Stretching zero-point energy of chlorodifluorosilane

Consider the 4 bonds of chlorodifluorosilane (SMILES F[SiH](F)Cl), leaving out all other motion: 1 is Si–Cl (2.042 Å, a = 1.51 Å⁻¹); 2 and 3 are Si–F (1.607 Å, a = 1.77 Å⁻¹); 4 is Si–H (1.468 Å, a = 1.46 Å⁻¹). With Δrᵢ a bond's extension and aᵢ its Morse parameter, let xᵢ = aᵢΔrᵢ ∈ ℝ, pᵢ = −i∂/∂xᵢ and yᵢ = 1 − exp(−xᵢ). Wilson's kinetic matrix and B3LYP/def2-SVP force constants, rounded and without couplings under 0.4%, give symmetric matrices g and f. In cm⁻¹, H = p·gp + y·fy, with

p·gp = 2.47p₁² + 4.67(p₂² + p₃²) + 36.9p₄² − (p₁p₂ + p₁p₃ + p₁p₄) − 1.1(p₂p₃ + p₂p₄ + p₃p₄),
y·fy = 36000y₁² + 47000(y₂² + y₃²) + 37500y₄² + 2800(y₁y₂ + y₁y₃) + 570y₁y₄ + 2000y₂y₃ + 800(y₂y₄ + y₃y₄).

Bound its lowest eigenvalue E. All claims are about this model, not about experiment.

Bounds, including any figure marked "at least", are rounded outwards (lower ones down, upper ones up); within lower bounds, ε and d·η/2 are rounded up, and the bonds' energies down, while the full N is shrunk slightly. The percentages below come from the printed numbers.

Uncoupled, each bond would be a Morse oscillator with energy √(gᵢᵢfᵢᵢ) − gᵢᵢ/4, in all 297.577 + 2·467.330 + 1167.104 = 2399.341. Since |2gᵢⱼpᵢpⱼ| ≤ ε(gᵢᵢpᵢ² + gⱼⱼpⱼ²) for ε = |gᵢⱼ|/√(gᵢᵢgⱼⱼ), and likewise for f, paying for the cross terms leaves the shares (0.651, 0.692, 0.692, 0.863) of the gᵢᵢ and (0.922, 0.933, 0.933, 0.972) of the fᵢᵢ. So E ≥ 230.62 + 2·375.63 + 1069.41 = 2051.29, and with one quantum in bond 1 the next level is at least 2510.12.

Completing a square with any vector field F(x) gives p·gp ≥ div F − F·g⁻¹F. Take F = N(y − η) for a matrix N with diagonal d, so that div F = Σdᵢ(1 − yᵢ), and put η = f⁻¹d/2. What remains is a quadratic form, and

E ≥ tr N − d·η/2 whenever f − Nᵀg⁻¹N ⪰ 0.

For N = diag(235.7, 402.9, 402.9, 1131.7) that matrix has the pivots 12200, 9540, 6520, 2.14, and E ≥ 2173.2 − 10.43. The choice N = √(gf) makes the matrix vanish. Its trace is half the sum of the harmonic frequencies 574.8, 894.8, 980.0, 2352.6, which before their rounding is at least 2401.146. It has d = (293.83, 465.68, 465.68, 1175.97) and η = (0.00360, 0.00462, 0.00462, 0.0156), whose unrounded values give d·η/2 ≤ 11.824. A rounded version that passes the test exactly is N = [293.82, −28.35, −28.35, −13.01; −16.95, 465.66, −24.34, −11.96; −16.95, −24.34, 465.66, −11.96; −6.32, −7.74, −7.74, 1175.94], which gives 2389.256.

From above, take the product of exp(−bᵢ(1 − mᵢ)xᵢ + bᵢyᵢ), with b = (120.7, 100.3, 100.3, 31.88) and means ⟨y⟩ = m = (0.00366, 0.00464, 0.00464, 0.0156). Its energy is 1193.76 (kinetic) + 1193.97 (variances) + 11.92 (m·fm). Ritz's method multiplies it by polynomials in y. Each distance below is to the best opposite bound, 2389.3361 or 2389.3407, relative to the anharmonic correction 11.824.

method | bound | distance | time
N diagonal | ≥ 2162.77 | 1920% | 20 ms
N full (16 entries) | ≥ 2389.322 | 0.16% | 6 ms
degree 0 (1 function) | ≤ 2399.7 | 88% | 30 ms
degree 2 (15 functions) | ≤ 2389.54 | 1.7% | 20 ms
degree 4 (70 functions) | ≤ 2389.3447 | 0.073% | 30 ms
degree 6 (210 functions) | ≤ 2389.3407 | 0.039% | 40 ms

Temple's inequality, with the variance 0.5408 at degree 6 and the next level's bound 2510.12, gives E ≥ 2389.3361. That beats the full N. So 2389.3361 ≤ E ≤ 2389.3407 for chlorodifluorosilane, and the uncoupled value is too high by at least 10.

Forcing some entries of N to zero, and maximizing its trace again, shows what the 4 kinds of pair with the largest |NᵢⱼNⱼᵢ| are worth; the loss is the fall in the lower bound. Couplings are relative to the geometric mean of the diagonal, and the correlation of the y's is the Ritz state's.

pairs | bonds | in g | in f | correlation | loss
(2,3) | Si–F, Si–F | −0.118 | 0.021 | −0.070 | 47
(1,2) (1,3) | Si–Cl, Si–F | −0.147 | 0.034 | −0.091 | 65
(2,4) (3,4) | Si–F, Si–H | −0.042 | 0.010 | −0.023 | 34
(1,4) | Si–Cl, Si–H | −0.052 | 0.008 | −0.024 | 25

For other masses, recalculate the full N, and the Ritz value at degree 6 with b and m adapted to the new g. A deuteron on bond 4 makes g₄₄ = 19.09 and 2062.516 ≤ E ≤ 2062.537.

Gaps and ratios use the printed bounds unless stated. Intermediate decimals and uncertified values are each rounded from full precision. The final lower bound is from Temple's inequality. The rounded N that is printed proves less.